Barta bounds for the 5dδ level of PO²²⁺ at R = 0.8

An electron in ℝ³ has H = −½Δ − 15/r_A − 8/r_B in atomic units, with A and B fixed 0.8 apart. With ξ = (r_A+r_B)/0.8 and η = (r_B−r_A)/0.8, 5dδ is ρ²e^(2iφ)f(ξ)g(η), in cylindrical ρ and φ, where f has 2 nodes and g has no node. We enclose its energy E without any integral.

Bounds are rounded outwards (lower ones down, upper ones up). Gaps come from the printed bounds.

For E = −(25/8)p², 2r_Ar_B(H−E) acts on fg as the sum of
X = −(ξ²−1)∂² − 6ξ∂ + p²(ξ²−1) − 18.4ξ and Y = −(1−η²)∂² + 6η∂ + p²(1−η²) − 5.6η.
X's third eigenvalue α and Y's lowest β grow with p and cancel at 5dδ, so α + β ≥ 0 at some p proves E ≥ −(25/8)p². Barta's inequality, applied between the nodes, keeps them within the ranges of Xf/f and Yg/g for trial functions with the right numbers of nodes. These ratios have poles unless Xf and Yg vanish at the nodes.

From below, take p = 1.68, t = (ξ−1)/(ξ+1) in [0,1), and f = (ξ+1)^(2.477) e^(−1.68ξ)h(t). Then Xf/f has the term (3.36×5.477 − 18.4)ξ ≥ 0.00272, and the rest is −15.7537 − 11.0895t − [t(1−t)²h″ + (3 − 3.766t − 5.954t²)h′]/h. Put h = (t−0.3172)(t−0.5563)exp(∫v dt) with v = ℓ + (t−0.3172)(t−0.5563)(0.002), where ℓ ≈ 0.1107 − 0.0225t has the least degree that makes Xf vanish at 0.3172 and 0.5563. That makes the rest
−1.2365 + 0.0471t − 0.0565t² − 0.0192t³ + 0.0074t⁴ − 0.0012t⁵ + 0.0001t⁶ − (4×10⁻⁶)t⁷,
whose turning and end values are −1.2365 at t = 0, −1.2276 at 0.36 and −1.2588 at 1. Adding the ξ term's 0.00272, α ≥ −1.257.
Put g = exp(∫v dη) with v = 0.972 + 0.289η. Then Yg/g = 2.8224 − 5.6η − 2.8224η² − (1−η²)(1.2338 + 0.5618η + 0.0835η²) + 6η(0.972 + 0.289η)
= 1.5886 − 0.3298η + 0.0619η² + 0.5618η³ + 0.0835η⁴,
whose turning and end values are 1.5020 at η = −1, 1.7040 at −0.51, 1.5046 at 0.39 and 1.9660 at 1. So β ≥ 1.502, α + β ≥ 0.245, and E ≥ −(25/8)(1.68)² ≥ −8.82. Here and below, coefficients are shown rounded, but each step and value uses the exact ones.

From above, take p = 1.665, and f = (ξ+1)^(2.525) e^(−1.665ξ)h(t). Then Xf/f has the term (3.33×5.525 − 18.4)ξ ≤ −0.00175, and the rest is −15.9833 − 11.4256t − [t(1−t)²h″ + (3 − 3.61t − 6.05t²)h′]/h. Put h = (t−0.3226)(t−0.5611)exp(∫v dt) with v = ℓ + (t−0.3226)(t−0.5611)(0.003), where ℓ ≈ 0.1329 − 0.0397t has the least degree that makes Xf vanish at 0.3226 and 0.5611. That makes the rest
−1.7376 + 0.1933t − 0.1996t² − 0.0459t³ + 0.0169t⁴ − 0.0031t⁵ + 0.0003t⁶ − (9×10⁻⁶)t⁷,
whose turning and end values are −1.7376 at t = 0, −1.6945 at 0.43 and −1.7758 at 1. Adding the ξ term's −0.00175, α ≤ −1.696.
Put g = exp(∫v dη) with v = 1.017 + 0.178η. Then Yg/g = 2.7722 − 5.6η − 2.7722η² − (1−η²)(1.2123 + 0.3621η + 0.0317η²) + 6η(1.017 + 0.178η)
= 1.5599 + 0.1399η − 0.5236η² + 0.3621η³ + 0.0317η⁴,
whose turning and end values are 0.5660 at η = −1, 1.5704 at 0.16, 1.5329 at 0.73 and 1.5700 at 1. So β ≤ 1.571, α + β ≤ −0.125, and E ≤ −(25/8)(1.665)² ≤ −8.663.

At p = 1.68, α's floor −1.257 becomes −2.90 with the node 0.3172 at 0.3072, −10.52 with the node 0.3172 at 0.3272, −19.12 with the node 0.5563 at 0.5463, −3.70 with the node 0.5563 at 0.5663 and −1.261 without the coefficient 0.002. At p = 1.68, β's floor 1.502 becomes −3.87 without the coefficient 0.972 and −0.24 without the coefficient 0.289. Without (ξ+1)^(2.477), Xf/f would fall like −8.32ξ and give no bound.

Tuning p, the nodes and the polynomials in the two exponents, of the listed degrees in t and η, gives these bounds on E. It starts from a fit to the finite-difference results below. The slack is how far the floors lie under α and β at the true p.
degrees | lower | upper | gap/(−E) | slack under α, β | time
2, 0 | −11.4 | −7.5 | 45% | 0.0008, 7 | 0.1 s
2, 1 | −9.23 | −8.66 | 6.5% | 0.0008, 2 | 90 ms
3, 2 | −8.737 | −8.704 | 0.38% | 7×10⁻⁶, 0.07 | 0.1 s
3, 3 | −8.7177 | −8.7154 | 0.026% | 7×10⁻⁶, 0.006 | 0.1 s
4, 4 | −8.71598 | −8.71585 | 0.0015% | <10⁻⁶, 9×10⁻⁵ | 0.1 s
5, 6 | −8.7159516 | −8.7159469 | 5.4×10⁻⁵% | <10⁻⁶, 7×10⁻⁶ | 0.2 s

Finite differences, uncertified, give E ≈ −8.71595 and α = −β ≈ −1.547, with f vanishing at t ≈ 0.321 and 0.559. At degree 2, the best Yg/g touches its floor at −1.00 (weight 0.09) and 0.40 (weight 0.91), the weights being the Lagrange multipliers of the search for the highest floor. As a distribution these have ⟨η⟩ = 0.27 and ⟨η²⟩ = 0.24, against the true 0.28 and 0.20.